Temple and Schur bounds for Ni₄Cu as a cubane with a dangling site

Sites 1, 2, 3, 5 are Ni²⁺ (s = 1); site 4 is Cu²⁺ (s = 1/2). H = Σ J Sᵢ·Sⱼ over 7 bonds (model values, cm⁻¹):
J = 60 on 4–5
J = 20 on 2–4, 3–4
J = 15 on 1–4
J = 10 on 1–2, 1–3, 2–3
Bound E(S), the lowest energy of total spin S, and find the ground state's spin.

Bounds are rounded outwards (lower ones down, upper ones up), and the squared elements w and the terms of Schur's sum are rounded up. Errors and differences come from the printed numbers.

With S(…) summing spins, H is H₀ = 10 S₁·S₃ + 10 S(1,3)·S₂ + 20 S(1,2,3,5)·S₄ plus V = −5 S₁·S₄ + 40 S₄·S₅. If S(1,3), S(1,2,3) and S(1,2,3,5) have spins a, b and c, H₀ has Kambe's levels ε = 5 b(b+1) − 10 c(c+1) + 10 S(S+1) − 37.5. Piece by piece,
  −5 S₁·S₄ ≥ −5×1×(1/2) = −2.5
  40 S₄·S₅ ≥ −40×(1/2)×(1 + 1) = −40
So V ≥ −2.5 − 40 = −42.5.

By Weyl, a sector's nth level is at least its nth ε − 42.5; ρ is this bound for n = 2. Its first Kambe state has ⟨H⟩ = η ≥ E, where each bond of V adds J × projection factors × the dot product of the groups it joins. V's squared elements w to other states follow from 6j symbols, and only nonzero ones are listed. Temple gives E ≥ η − Σw/(ρ − η) if η < ρ. The Schur complement gives E ≥ L if L < ρ and Σ w/(ε − 42.5 − L) ≤ η − L.

S = 1/2, 9 multiplets: (a, b, c) = (1, 0, 1) at ε = −50, (0, 1, 1) at −40, (1, 1, 1) at −40, (2, 1, 1) at −40, …
  η = −50 + 0 + 40×(−1) = −90, and ρ = −82.5.
  To (0, 1, 1) at −40: w = 5²×1/9 < 2.778
  To (1, 1, 1) at −40: w = 5²×1/12 < 2.084
  To (2, 1, 1) at −40: w = 5²×5/36 < 3.473
  To (0, 1, 0) at −20: w = 5²×1/18 < 1.389
  To (1, 1, 0) at −20: w = 5²×1/24 < 1.042
  To (2, 1, 0) at −20: w = 5²×5/72 < 1.737
  Temple: E ≥ −90 − 12.503/7.5 ≥ −91.668.
  Schur: L = −91.114 works, as 2.778/8.614 + 2.084/8.614 + 3.473/8.614 + 1.389/28.614 + 1.042/28.614 + 1.737/28.614 ≤ 0.3225 + 0.242 + 0.4032 + 0.0486 + 0.0365 + 0.0608 = 1.1136 ≤ 1.114.

S = 3/2, 12 multiplets: (a, b, c) = (0, 1, 2) at ε = −50, (1, 1, 2) at −50, (2, 1, 2) at −50, (1, 2, 2) at −30, …
  η = −50 + 0 + 40×(1/2)×(−3/2) = −80. The lowest ε is degenerate, so Weyl's E ≥ −92.5 stands.

S = 5/2, 9 multiplets: (a, b, c) = (1, 2, 3) at ε = −40, (2, 2, 3) at −40, (2, 3, 3) at −10, (0, 1, 2) at 0, …
  η = −40 − 5×(1/6)×(−2) + 40×(1/3)×(−2) = −65. The lowest ε is degenerate, so Weyl's E ≥ −82.5 stands.

Diagonalization certifies −90.2770 ≤ E(1/2) ≤ −90.2769. Errors from that upper end, relative to η − E ≈ −90 + 90.2769 = 0.2769, with Schur and Ritz keeping the lowest Kambe states exactly:
  Weyl: ≥ −92.5 (803%)
  Temple: ≥ −91.668 (502%)
  1 state: ≥ −91.114 (302%), ≤ −90 (100%)
  4 states: ≥ −91.918 (593%), ≤ −90.264 (4.7%)
Schur's bound holds at every size, but need not rise with it.
Second-order perturbation theory, −90 − 2.778/10 − 2.084/10 − 3.473/10 − 1.389/30 − 1.042/30 − 1.737/30 ≈ −90.972, is too low by 251% of η − E.

For other spins Weyl gives E(7/2) ≥ −62.5 from (2, 3, 4), E(9/2) ≥ 27.5 from (2, 3, 4). That leaves S = 1/2 and 3/2 open. With every sector diagonalized, E(1/2) ≤ −90.2769 and any other spin has E ≥ −87.0008, so 1/2 is lowest, by at least 3.2761 cm⁻¹.